Building the Kantorovich potential of five electrons on 10 sites of a square lattice

A finite lattice model has five electrons, at most one per site. The sites are A (1,0), B (2,0), C (3,0), D (0,1), E (1,1), F (2,1), G (3,1), H (1,2), J (2,2), K (3,2):

    A B C
  D E F G
    H J K

The Coulomb pair energy 60/r is rounded to w = 60, 42, 30, 27, 21, 20, 19 at squared distances r² = 1, 2, 4, 5, 8, 9, 10. The mean occupations are ρ = A 0.4, B 0.6, C 0.8, D 0.2, E 0.4, F 0.5, G 0.7, H 0.3, J 0.4, K 0.7. A plan is a mixture of configurations (lists of occupied sites) with these means, and V is the least mean repulsion of any plan. No quantum state with these occupations has less.

The pair energies are
   B  C  D  E  F  G  H  J  K
A 60 30 42 60 42 27 30 27 21
B    60 27 42 60 42 27 30 27
C       19 27 42 60 21 27 30
D          60 30 20 42 27 19
E             60 30 60 42 27
F                60 42 60 42
G                   27 42 60
H                      60 30
J                         60

Given any potential u on the sites, call a configuration's repulsion minus its sum of u its net energy. If c is the lowest of the 252 net energies, averaging gives V ≥ c + Σ u_i ρ_i. Start from the potential of ρ less the one unit of charge nearest the site (its own first), rounded: u = A 131, B 169, C 152, D 97, E 152, F 194, G 179, H 120, J 156, K 141. The lowest is ACFHK, with c = 330 − 131 − 152 − 194 − 120 − 141 = −408, so V ≥ −408 + 775 = 367.

If every lowest configuration has at most k electrons in a set S, but ρ(S) > k, raising u on S by δ gains δ(ρ(S) − k), until a fuller configuration ties. Each step scans many sets for an S with a large gain. It lists the configurations that are lowest, then one that ties with them soonest and its present net energy.
1. S = GK has ρ = 1.4 but gets 1 from ACFHK. BEGJK has 2 there, at 402 − 169 − 152 − 179 − 156 − 141 = −395, so δ = 13. Now u = (131, 169, 152, 97, 152, 194, 192, 120, 156, 154), c = −421, V ≥ 372.2.
2. S = CDG has ρ = 1.7 but gets 1 from ACFHK, BEGJK. BCEGJ has 2 there, at 402 − 169 − 152 − 152 − 192 − 156 = −419, so δ = 2. Now u = (131, 169, 154, 99, 152, 194, 194, 120, 156, 154), c = −423, V ≥ 373.6.
3. S = CGK has ρ = 2.2 but gets 2 from ACFHK, BCEGJ, BDFGK, BEGJK. BCEGK has 3 there, at 405 − 169 − 154 − 152 − 194 − 154 = −418, so δ = 5. Now u = (131, 169, 159, 99, 152, 194, 199, 120, 156, 159), c = −433, V ≥ 374.6.
4. S = CDJK has ρ = 2.1 but gets 2 from ACFHK, BCEGJ, BCEGK, BDFGK, BEGJK. BCDGJ has 3 there, at 354 − 169 − 159 − 99 − 199 − 156 = −428, so δ = 5. Now u = (131, 169, 164, 104, 152, 194, 199, 120, 161, 164), c = −443, V ≥ 375.1.
5. S = ABCFGJK has ρ = 4.1 but gets 4 from ACFHK, BCDGJ, BCEGJ, BCEGK, BDFGK, BDGJK, BEGJK, CDFGK. ACFGK has 5 there, at 414 − 131 − 164 − 194 − 199 − 164 = −438, so δ = 5. Now u = (136, 174, 169, 104, 152, 199, 204, 120, 166, 169), c = −463, V ≥ 375.6.

The lowest configurations can now be mixed into ρ, and such a plan attains the bound:
probability | configuration | repulsion | sum of u
0.3 | ACFHK | 30 + 42 + 30 + 21 + 42 + 21 + 30 + 42 + 42 + 30 = 330 | 793
0.3 | BCEGJ | 60 + 42 + 42 + 30 + 27 + 60 + 27 + 30 + 42 + 42 = 402 | 865
0.1 | ACFGK | 30 + 42 + 27 + 21 + 42 + 60 + 30 + 60 + 42 + 60 = 414 | 877
0.1 | BCEGK | 60 + 42 + 42 + 27 + 27 + 60 + 30 + 30 + 27 + 60 = 405 | 868
0.1 | BDFGK | 27 + 60 + 42 + 27 + 30 + 20 + 19 + 60 + 42 + 60 = 387 | 850
0.1 | BDGJK | 27 + 42 + 30 + 27 + 20 + 27 + 19 + 42 + 60 + 60 = 354 | 817
Hence V = 0.3·330 + 0.3·402 + 0.1·414 + 0.1·405 + 0.1·387 + 0.1·354 = 375.6, which is 75.79 below the mean field, Σ_{i<j} w_ij ρ_i ρ_j = 451.39. Relative to that 75.79, the gap was 11% initially, 4.5% after step 1, 1.3% after step 3 and 0.66% after step 4.

Since c doesn't depend on ρ, the same u is a tangent bound for every other density:
charge moved | tangent bound | exact | an optimal plan
0.1 from F to B | 375.6 − 0.1·25 = 373.1 | 374.1 | 0.3 ACFHK + 0.2 BCEGJ + 0.2 BCEGK + 0.1 ABGJK + 0.1 BCDGJ + 0.1 BDFGK
0.2 from C to G | 375.6 + 0.2·35 = 382.6 | 384.3 | 0.2 BCEGJ + 0.2 BDFGK + 0.2 BEGJK + 0.1 ACFGH + 0.1 ACFGK + 0.1 ACFHK + 0.1 ACGHK
0.4 from E to F | 375.6 + 0.4·47 = 394.4 | 402 | 0.2 ACFGJ + 0.2 ACFGK + 0.2 BCFHK + 0.1 BCDGJ + 0.1 BCFJK + 0.1 BDFGK + 0.1 BFGHK
0.4 from K to E | 375.6 − 0.4·17 = 368.8 | 386.5 | 0.2 ACEFK + 0.2 ACFGH + 0.2 BCEGJ + 0.2 BDEGJ + 0.1 BCEFK + 0.1 BCEGH